Closed-form bounds for [5]cycloparaphenylene in the Hubbard model

The molecule is C₃₀H₂₀, with the SMILES C1=CC2=CC=C1C1=CC=C(C=C1)C1=CC=C(C=C1)C1=CC=C(C=C1)C1=CC=C2C=C1. Its 30 carbons, numbered in that order, have one π orbital each, and the 35 bonds are 1–2–…–12, 13–14–15–16–17–18, 19–20–21–22–23–24, 25–26–27–28–29–30, 1–6, 3–28, 7–12, 10–13, 13–18, 16–19, 19–24, 22–25 and 25–30. The Hamiltonian is H = −t Σ hᵢⱼ + U Σ nᵢ↑nᵢ↓, where hᵢⱼ = Σσ (c†ᵢσ cⱼσ + h.c.) hops along a bond. Here t = 1 and U = 12, so energies are in units of t.

We bracket E₀, the lowest energy of this finite lattice model with 30 π electrons, from the bond graph and its spectrum. Working figures are rounded, while bounds come from interval arithmetic.

Bounds are rounded outwards (lower ones down, upper ones up), and working figures to the nearest. Gaps and percentages come from the printed bounds, and a percentage after “at least” is rounded down.

The graph is bipartite, with the 15 atoms 1, 3, 5, 7, 9, 11, 13, 15, 17, 19, 21, 23, 25, 27 and 29 on one sublattice and 15 on the other, so by Lieb's theorem the ground state has spin 0. Its adjacency matrix A has no zero eigenvalues, and the eigenvalues are ±x, where y = x² solves y¹⁵ − 35y¹⁴ + 545y¹³ − … − 961 = 0. So x = 2.41421, 2.29962 (twice), 1.96826 (twice), 1.45807 (twice), 1 (five times), 0.84366 (twice) and 0.41421. Dropping the repulsion gives E₀ ≥ −2Σx ≥ −41.936.

At half filling the repulsion equals 6Σ(nᵢ − 1)². Give each atom all of its repulsion and half of each hop. Its d neighbours act as one orbital with hopping √d/2, so that star's lowest energy is 3 − √(9 + d). With 20 of degree 2 and 10 of degree 3, E₀ ≥ −20×0.3167 − 10×0.4642 = −10.9760.

Langer and Mattis's bound splits H − 90 by spin, into two copies of Tσ + 3Σsᵢ(nᵢσ − ½), where Tσ is one spin's hopping and sᵢ = 2nᵢ,−σ − 1 = ±1 is conserved. With s the diagonal matrix of those signs, each is at least −½tr√(A² + 9 − 3(As + sA)). Changing sign on one sublattice reverses only the last term, so by concavity it can be dropped:
E₀ ≥ 90 − tr√(A² + 9) ≈ 90 − 2(3.8508 + 2×3.7800 + 2×3.5880 + 2×3.3356 + 5×3.1623 + 2×3.1164 + 3.0285) = −10.6616, and the certified bound is E₀ ≥ −10.662.

Counting closed walks avoids the eigenvalues. From tr A² = 70, Jensen's inequality gives E₀ ≥ 90 − 30√(7/3 + 9) ≥ −10.996. The graph has 35 bonds, 50 two-bond paths, 70 three-bond paths, 10 three-armed stars and five 6-cycles, so tr A⁴ = 2×35 + 4×50 = 270 and tr A⁶ = 2×35 + 12×50 + 6×70 + 12×10 + 12×5 = 1270. The Gauss rule with these moments of y = x² has nodes at the roots of y² − 6y + 5, 1.000 and 5.000, with weights 20.000 and 10.000. It can only overestimate √(y + 9), whose fourth derivative is negative, so E₀ ≥ −10.663, which recovers 99.7% of the 0.334 that Jensen lost.

For upper bounds, let the two spins fill the negative levels of −A with opposite staggered potentials ±Δ. At Δ = 5.8, with ω = √(x² + Δ²), each eigenvalue ±x contributes −x²/ω to the hopping energy and Δ/ω to the total staggered moment.

x | eigenvalues | ω | x²/ω | Δ/ω
2.41421 | 2 | 6.28239 | 0.92774 | 0.92322
2.29962 | 4 | 6.23925 | 0.84758 | 0.92960
1.96826 | 4 | 6.12487 | 0.63251 | 0.94696
1.45807 | 4 | 5.98047 | 0.35549 | 0.96982
1.00000 | 10 | 5.88558 | 0.16991 | 0.98546
0.84366 | 4 | 5.86104 | 0.12144 | 0.98959
0.41421 | 2 | 5.81477 | 0.02951 | 0.99746

The hopping energy is −11.44168, and the moment per atom is m = 0.967995. Each atom's double occupancy is (1 − mᵢ²)/4, and uneven moments only lower the total, so this spin-density wave's repulsion is at most 90(1 − m²) ≈ 5.66871, and E₀ ≤ −5.772. A self-consistent unrestricted determinant reaches −5.776.

A product of singlets puts the six-electron ground state on the hexagons {1, 2, 3, 4, 5, 6}, {7, 8, 9, 10, 11, 12}, {13, 14, 15, 16, 17, 18}, {19, 20, 21, 22, 23, 24} and {25, 26, 27, 28, 29, 30} (at most −1.3998 each). The other five bonds average to zero, so E₀ ≤ −6.998.

With the product of singlets, −10.662 ≤ E₀ ≤ −6.998, a gap of 52% of that state's binding energy from separate atoms. A matrix-product state of bond dimension 200 reaches −7.573, so at least 15% of that gap is on the upper side. Redoing the closed-form constructions at other U, with Δ retuned (to 0, the free determinant, for U ≤ 2), gives:

U | E₀ ≥ | ≤ spin-density wave | ≤ product of singlets | gap to the best of these
0.5 | −38.395 | −38.185 | −36.375 | 0.55%
1 | −35.256 | −34.435 | −33.005 | 2.4%
2 | −30.035 | −26.935 | −27.046 | 11%
4 | −22.701 | −16.083 | −18.343 | 24%
8 | −14.714 | −8.550 | −10.240 | 44%
16 | −8.288 | −4.349 | −5.301 | 56%